Moment hierarchy for the spin-5/2 Heisenberg model on a bond-depleted square-octagon lattice, J = (0.4, 0.5, 0.6, 1)

Spins 5/2 sit on an infinite square-octagon lattice with 1/12 of its bonds removed. Its 2D cell has eight sites (A1, A2, B1, B2, C1, C2, D1, D2), and B2(−1,0) is B2 shifted by (−1,0) cells. Each cell's eleven bonds form four symmetry classes:
class 1, J₁ = 0.4: A1–B1, A1–B2, A2–B1, A2–B2 (making squares)
class 2, J₂ = 0.5: C1–D1, C1–D2, C2–D1, C2–D2 (making squares)
class 3, J₃ = 0.6: B1–B2(−1,0) (making dimers)
class 4, J₄ = 1: A1–C1, A2–C2(0,1) (making dimers)
H = Σ J Sᵢ·Sⱼ counts each bond once, with ħ = 1. Bound the ground-state energy per site, e.

Bounds and proved ranges are rounded outwards (lower ends down, upper ends up). Gaps and percentages come from the printed numbers.

Let c₁, c₂, c₃, c₄ be the means of ⟨S·S⟩ over each class. Then e = 0.2 c₁ + 0.25 c₂ + 0.075 c₃ + 0.25 c₄. Squares give a first bound. Their four-spin terms cancel by S×S = iS, and an unbonded pair is given its extreme S·S.
Let S be A1's spin, and L₁ the sum over B1, B2 and L₄ the spin of C1. For U = −6.7 S − 1.7 L₁ − 2.5 L₄ + iS×(0.7 L₁ + L₄) and V = 16.7 + S·(0.7 L₁ + L₄),
  0 ≤ U†·U + V² = 671.6775 + 52.67 S·L₁ + 74.3 S·L₄ + 7.1775 L₁² + 20.75 L₁·L₄ + 15L₄².
On average S·L₁ = 2c₁, S·L₄ = c₄, L₁² ≤ 30, L₁·L₄ ≤ 12.5 and L₄² = 8.75, so 105.34 c₁ + 74.3 c₄ ≥ −1277.6275.
Let S be B1's spin, and L₁ the sum over A1, A2 and L₃ the spin of B2(−1,0). For U = −6.7 S − 1.7 L₁ − 2.5 L₃ + iS×(0.7 L₁ + L₃) and V = 16.7 + S·(0.7 L₁ + L₃),
  0 ≤ U†·U + V² = 671.6775 + 52.67 S·L₁ + 74.3 S·L₃ + 7.1775 L₁² + 20.75 L₁·L₃ + 15L₃².
On average S·L₁ = 2c₁, S·L₃ = c₃, L₁² ≤ 30, L₁·L₃ ≤ 12.5 and L₃² = 8.75, so 105.34 c₁ + 74.3 c₃ ≥ −1277.6275.
Let S be C1's spin, and L₂ the sum over D1, D2 and L₄ the spin of A1. For U = −6.7 S − 1.7 L₂ − 2.5 L₄ + iS×(0.7 L₂ + L₄) and V = 16.7 + S·(0.7 L₂ + L₄),
  0 ≤ U†·U + V² = 671.6775 + 52.67 S·L₂ + 74.3 S·L₄ + 7.1775 L₂² + 20.75 L₂·L₄ + 15L₄².
On average S·L₂ = 2c₂, S·L₄ = c₄, L₂² ≤ 30, L₂·L₄ ≤ 12.5 and L₄² = 8.75, so 105.34 c₂ + 74.3 c₄ ≥ −1277.6275.
Multiplying by 1983/2000000, 9071/10000000 and 0.002373 and adding gives e ≥ −5.45752 + R, with the remainder R = 0.000002 c₁ + 0.00003 c₂ + 0.00761 c₃ + 0.00002 c₄ (rounded away from zero). Since c₁ ≥ −35/4, c₂ ≥ −35/4, c₃ ≥ −35/4 and c₄ ≥ −35/4, R ≥ −0.06705. So e ≥ −5.5246.

Any state bounds e from above. These repeat a unit along the given cell vectors, perhaps with commuting or disjoint gates on top, so that interval arithmetic can evaluate them on the infinite lattice.
optimized unit | repeated by | e ≤
16 unentangled spins | (2,0) (0,1) | −4.8437
16 spins with 22 commuting gates exp(−iθSᶻSᶻ), one a bond, in local axes | (2,0) (0,1) | −5.2310
two 6-site and two 2-site clusters | (2,0) (0,1) | −5.2346
two 6-site and two 2-site clusters joined by four 2-site gates | (2,0) (0,1) | −5.2782

The matrix ⟨P†Q⟩ over any list of operators is positive semidefinite in every state. A ground state averaged over symmetries keeps its energy, so entries can be equated under translations and 4 point operations, and many vanish or coincide by spin symmetries and time reversal. Optimizing over the remaining entries, or moments, is a semidefinite program, whose dual certificate is verified in interval arithmetic. Lists are centred on A1, B1, C1 and D1, with 1 included, and reach is the sum of an operator's sites' distances from the centre, in bonds. For example, with A1, B1, C1 as sites 0 to 2, the matrix's real part, summed over components, includes
P \ Q | S₀ | S₁ | S₂ | iS₀×S₁ | iS₀×S₂
S₀ | 35/4 | c₁ | c₄ | −c₁ | −c₄
S₁ | c₁ | 35/4 | ⟨S₁·S₂⟩ | c₁ | 0
S₂ | c₄ | ⟨S₁·S₂⟩ | 35/4 | 0 | c₄
iS₀×S₁ | −c₁ | c₁ | 0 | 1225/16 − c₁ − ⟨(S₀·S₁)²⟩ | (35/4)⟨S₁·S₂⟩ − Re⟨(S₀·S₁)(S₀·S₂)⟩
iS₀×S₂ | −c₄ | 0 | c₄ | (35/4)⟨S₁·S₂⟩ − Re⟨(S₀·S₁)(S₀·S₂)⟩ | 1225/16 − c₄ − ⟨(S₀·S₂)²⟩

rung | operators added (how many at each centre) | moments | e ≥ | relative gap to −5.2782 | uncertified c₁, c₂, c₃, c₄ | seconds
1 | Sᵢ to reach 1 (4+4+4+3) | 11 | −6.7813 | 28% | −8.75, −8.75, −8.75, −8.75 | <0.1
2 | Sᵢ to reach 5 (37+35+29+26) | 159 | −6.7813 | 28% | −8.75, −8.75, −8.75, −8.75 | <0.1
3 | Sᵢ·Sⱼ on bonds to reach 5 (16+18+12+10) | 233 | −6.7813 | 28% | −8.75, −8.75, −8.75, −8.75 | <0.1
4 | Sᵢ×Sⱼ on bonds to reach 5 (16+18+12+10) | 357 | −5.4128 | 2.6% | −6.53, −6.91, −7.22, −7.36 | 0.1
5 | rank-2 SᵢSⱼ on bonds to reach 5 (16+18+12+10) | 357 | −5.4119 | 2.5% | −6.53, −6.91, −7.21, −7.35 | 0.2
6 | products of spins two steps apart to reach 2 (24+24+18+12) | 617 | −5.3798 | 1.9% | −6.56, −6.84, −7.13, −7.29 | 0.3
7 | three-spin products to reach 4 (40+40+32+24) | 1355 | −5.3711 | 1.8% | −6.54, −6.84, −7.12, −7.28 | 1
8 | Sᵢ to reach 7 (64+66+60+60); Sᵢ×Sⱼ on bonds to reach 9 (41+41+33+28); products of spins two steps apart to reach 4 (54+60+36+30); three-spin products to reach 6 (84+92+60+48) | 4429 | −5.3623 | 1.6% | −6.51, −6.83, −7.12, −7.27 | 24
Rank 2 is the symmetric traceless part of the tensor product, and pairs two steps apart get all three products. Three-spin products live on connected triples, as Sᵢ(Sⱼ·Sₖ) and Sᵢ·(Sⱼ×Sₖ). The levels of a two-arm star require 2c₁ ≥ −15, but rungs 1, 2 and 3 have −17.50, −17.50 and −17.50. Rung 4 has −13.06.

Starting from rung 7's −5.3711, each group of operators is either dropped or extended by one shell, and the extensions' gains were used to choose rung 8:
operators | e ≥ if dropped | next reach (how many) | moments | e ≥ if extended
Sᵢ | −5.4069 | 6 (49+49+45+42) | 1665 | −5.3702
Sᵢ·Sⱼ on bonds | −5.3752 | 7 (27+29+19+18) | 1477 | −5.3711
Sᵢ×Sⱼ on bonds | −5.4215 | 7 (27+29+19+18) | 1596 | −5.3697
rank-2 SᵢSⱼ on bonds | −5.3711 | 7 (27+29+19+18) | 1718 | −5.3711
products of spins two steps apart | −5.3794 | 4 (54+60+36+30) | 1703 | −5.3697
three-spin products | −5.3798 | 5 (52+52+36+32) | 1648 | −5.3705
Dropping Sᵢ×Sⱼ on bonds costs most, 0.0504 or 54% of that rung's gap.

Rung 8 raises the −5.5246 worked out above to −5.3623, with a separate certificate that isn't printed. So −5.3623 ≤ e ≤ −5.2782, which is 0.4345 to 0.5186 below the unentangled state's −4.8437. Quantum Monte Carlo on 1024 sites at temperature 1/20 gives an uncertified −5.3443 ± 0.0013, 21% of the way from the lower bound to the upper. Minimizing and maximizing a mean under rung 7 and e ≤ −5.2782 bounds it too.
symmetry-averaged mean | rung 8, uncertified | best trial state | proved range
c₁ | −6.514 | −6.066 | −7.054 to −5.592
c₂ | −6.826 | −6.817 | −7.212 to −6.150
c₃ | −7.123 | −7.191 | not run
c₄ | −7.275 | −7.285 | −7.880 to −6.346
S·S on A1–A2 (2 steps) | 5.656 | not run | ≥ 3.601
S·S on A1–D1 (2 steps) | 5.980 | not run | 5.086 to 6.241
S·S on A1–C2 (3 steps) | −5.457 | not run | −6.765 to −3.110 (valid, but the solve stopped short)
S·S on A1–A1(1,0) (3 steps) | −5.315 | not run | not run
S·S on A1–C1(1,0) (4 steps) | 5.083 | not run | not run

At other values of the spin S, rung 7 and a state with commuting gates, its repeating unit and angles chosen afresh for each row, give these bounds, beside the rung's uncertified means, all divided by S²:
S | e/S² ≥ | e/S² ≤ | relative gap | c₁ | c₂ | c₃ | c₄ | S·S on A1–A2
1/2 | −1.2393 | −1.1557 | 7.2% | −1.18 | −1.37 | −1.99 | −2.05 | 0.66
1 | −0.9981 | −0.9398 | 6.2% | −1.12 | −1.23 | −1.40 | −1.45 | 0.79
3/2 | −0.9195 | −0.8811 | 4.4% | −1.08 | −1.15 | −1.25 | −1.28 | 0.85
2 | −0.8816 | −0.8532 | 3.3% | −1.06 | −1.12 | −1.18 | −1.21 | 0.89
3 | −0.8448 | −0.8262 | 2.3% | −1.04 | −1.08 | −1.11 | −1.14 | 0.92